One electron on the bare nuclei of CH₆P₂ (SMILES PCP)

The 9 nuclei of CH₆P₂ are fixed by this idealized Z-matrix, in bohr and degrees:
P1
C2 P1 3.5
P3 C2 3.5 P1 114
H4 P1 2.65 C2 97 P3 −50
H5 P1 2.65 C2 97 P3 50
H6 C2 2.05 P1 109 H4 75
H7 C2 2.05 P1 109 H4 −170
H8 P3 2.65 C2 97 P1 170
H9 P3 2.65 C2 97 P1 70
One nonrelativistic electron in ℝ³ has H = −½Δ − Σ Zᵢ/rᵢ in atomic units. We enclose the deepest levels of this ion, CH₆P₂⁴¹⁺.

Bounds are rounded outwards (lower ones down, upper ones up). Percentages come from the printed numbers.

Near a nucleus Z, the other 8 attract by Φ + U₁ + U₂ + …, where the multipole Uₗ has the angular mean square (Mₗrˡ)²/(2l+1), so M₁ is the field. Its 1s level should be near e = −Z²/2 − Φ. Distances are shown rounded, but all sums use them unrounded.
P1: Φ = 6/3.5 + 15/5.87 + 2×1/2.65 + 2×1/4.60 + 1/7.83 + 1/6.24 ≈ 5.747, so e ≈ −118.247. The fields, 0.49 from C2, 0.44 from P3, 0.14 from H4, 0.14 from H5 and 4 more, combine to M₁ = 1.03; M₂ = 0.153 and M₃ = 0.059.
P3: Φ = 15/5.87 + 6/3.5 + 2×1/5.82 + 1/4.65 + 1/4.56 + 2×1/2.65 ≈ 5.802, so e ≈ −118.302. The fields, 0.49 from C2, 0.44 from P1, 0.14 from H8, 0.14 from H9 and 4 more, combine to M₁ = 0.969; M₂ = 0.163 and M₃ = 0.061.

Cutting space into disjoint balls and their exterior, with Neumann conditions, lowers every level. For a nucleus alone in a ball of radius d, the slopes of hydrogen's regular s and p solutions at Zd give floors, in units of Z²: P (d = 1) has its first two levels above −0.501×225 and −0.126×225; C (d = 0.7) has no level under −0.522×36; H (d = 0.6) has no level under −2.557. In P3's ball the others attract by at most Σ Z/(distance − 1) ≈ 15/4.87 + 6/2.5 + 2×1/4.82 + 1/3.65 + 1/3.56 + 2×1/1.65, which rounds up to 7.7. The exterior's potential is harmonic, so it is lowest on some ball's surface. For each ball, here are that attraction, the floors under its first two levels, and the floor under the potential on its surface.
ball | others | first | second | surface
P1 | 7.6 | −120.4 | −36.0 | −22.6
C2 | 13.3 | −32.1 | – | −21.9
P3 | 7.7 | −120.5 | −36.1 | −22.7
H6 (the worst H) | 12.9 | −15.5 | – | −14.6
So at most 2 levels lie under ρ = −36.1, set by P3's second level, and the ground energy is at least −120.5, against −882 for the united atom. The balls tried give no ρ a full hartree above the 1s levels of C, so those aren't enclosed.

With that count, Temple's lower bound lies about σ²/(−36.1 − e) under the energy of a trial function with variance σ². A plain 1s has σ² ≈ M₁²/Z² + 9M₂²/2Z⁴ + 45M₃²/Z⁶. The factor 1 + Σ Uₗ(1/(lZ²) + r/((l+1)Z)), over l ≤ L, cancels those multipoles and gains about 9M₁²/4Z⁴ + 15M₂²/2Z⁶ + 525M₃²/8Z⁸.
P1: σ² ≈ 1.03²/225 + 0.153²/11250 + 0.059²/253125 ≈ 0.0047, and with every remainder bounded it is at most 0.0047, costing 0.0047/82.1 = 5.7×10⁻⁵. Polarizing gains 4.7×10⁻⁵ + 1.5×10⁻⁸ + 8.9×10⁻¹¹, and leaves σ² ≤ 2.4×10⁻⁶, 3.1×10⁻⁸, 1.6×10⁻⁸ for L = 1, 2, 3.
P3: σ² ≈ 0.969²/225 + 0.163²/11250 + 0.061²/253125 ≈ 0.0042, and with every remainder bounded it is at most 0.0042, costing 0.0042/82.2 = 5.1×10⁻⁵. Polarizing gains 4.2×10⁻⁵ + 1.7×10⁻⁸ + 9.5×10⁻¹¹, and leaves σ² ≤ 2.7×10⁻⁶, 2.9×10⁻⁸, 1.3×10⁻⁸ for L = 1, 2, 3.

Lehmann's method treats the 2 functions together: if (H−λ)(H−ρ) is negative on the span of m of them, m levels lie between λ and ρ. Terms between sites are bounded by Cauchy–Schwarz. This and Ritz's upper bounds take 0.2 s of interval arithmetic. The table has each level's enclosure without polarization, its widths before rounding as L grows, and the best enclosure.
level | near | L=0 | widths at L=1, 2, 3 | best | width/Φ
1 | P3 | [−118.302232, −118.302180] | 3×10⁻⁸, 3×10⁻¹⁰, 1×10⁻¹⁰ | [−118.302221859, −118.302221858] | 2×10⁻⁸%
2 | P1 | [−118.247370, −118.247312] | 3×10⁻⁸, 4×10⁻¹⁰, 2×10⁻¹⁰ | [−118.247359614, −118.247359613] | 2×10⁻⁸%

The P levels spread over at least 0.0548, from P3 up to P1. To more digits P1's e is in [−118.2473127, −118.2473126], so level 2 lies between 4.69×10⁻⁵ and 4.71×10⁻⁵ below it. The balls' −120.5 was 1.9% too low.